The Neumann gap of a nonomino

· A · · ·
· B · C ·
D E F G H
· I · · ·

With ∂ψ/∂n = 0 on the boundary of these 9 unit squares, the continuum −∇² has λ₁ = 0. Bound λ₂. Refine the bounds with high-order elements.

Bounds are rounded outwards (lower ones down, upper ones up). Widths come from the printed bounds.

Let m be the mean of ψ on a square. Over adjacent pairs, Σ(m − m′)² ≤ ∫|∇ψ|², and the variance within the squares is at most ∫|∇ψ|²/π². Adding the variances between and within them gives 1/λ₂ ≤ 1/a + 1/π², where a is the gap of the squares' graph Laplacian.

The graph is a tree. Join every pair of squares by its path. By Cauchy–Schwarz, 9/a is at most the largest total length of the paths through one link.

link | smaller side | sizes | each side's summed distances to it | total length
EF | CFGH | 4, 5 | 5, 5 | 4×5 + 5×5 + 4×5 = 65
FG | CGH | 3, 6 | 2, 10 | 3×6 + 6×2 + 3×10 = 60
BE | AB | 2, 7 | 1, 11 | 2×7 + 7×1 + 2×11 = 43
AB | A | 1, 8 | 0, 18 | 8 + 18 = 26
CG | C | 1, 8 | 0, 17 | 8 + 17 = 25
GH | H | 1, 8 | 0, 17 | 8 + 17 = 25
DE | D | 1, 8 | 0, 13 | 8 + 13 = 21
EI | I | 1, 8 | 0, 13 | 8 + 13 = 21

So a ≥ 9/65 and λ₂ ≥ 0.136. The Laplacian has the diagonal (1, 2, 1, 1, 4, 2, 3, 1, 1). With 0.204 taken off it, the pivots are 0.796, 0.540, 0.796, 0.796, 0.687, 0.340, −1.40, 1.51, 0.0050. Only G's is negative, so a > 0.204 and λ₂ ≥ 0.199. From above, try a bilinear ψ with these corner values:

  · −17 −17   ·   ·   ·
  · −14 −15  18  17   ·
−11 −11  −6  12  18  21
−12  −9  −4   9  18  21
  ·  −7  −8   ·   ·   ·

Summed from A to I, ∫|∇ψ|² = (40 + 276 + 124 + 24 + 174 + 1468 + 360 + 54 + 66)/6 = 431, ∫ψ² = (8950 + 4890 + 9556 + 4170 + 2112 + 1000 + 7488 + 13716 + 1788)/36 = 8945/6 and ∫ψ = 1/4. Without its mean, ψ gives λ₂ ≤ 0.290. On triangles of diameter h, Crouzeix–Raviart elements with Liu's correction, and conforming linear ones, give these lower and upper bounds:

h | edges | lower | upper | width/upper | time
1 | 64 | 0.223 | 0.294 | 24% | 7 ms
1/2 | 236 | 0.241 | 0.269 | 10% | 20 ms
1/4 | 904 | 0.248 | 0.260 | 4.6% | 30 ms
1/8 | 3536 | 0.2521 | 0.2565 | 1.7% | 0.1 s (also bounding λ₃ to λ₆)

The finest mesh also proves λ₃ ≥ ρ = 0.644. For a normalized trial state u of energy Λ < ρ and a field σ with div σ = −Λu and σ·n = 0 on the walls, let η² = ∫|σ − ∇u|². Lehmann–Goerisch gives 1/λ₂ ≤ 1/Λ + ρη²/(Λ²(ρ − Λ)).

degree | triangles | η² | lower | upper Λ | width/upper | time
2 | 36 | 0.0086 | 0.246 | 0.2604 | 5.5% | 10 ms
3 | 180, graded | 0.000106 | 0.25420 | 0.25438 | 0.071% | 30 ms
4 | 324, graded | 3.1×10⁻⁶ | 0.2542973 | 0.2543025 | 0.0020% | 70 ms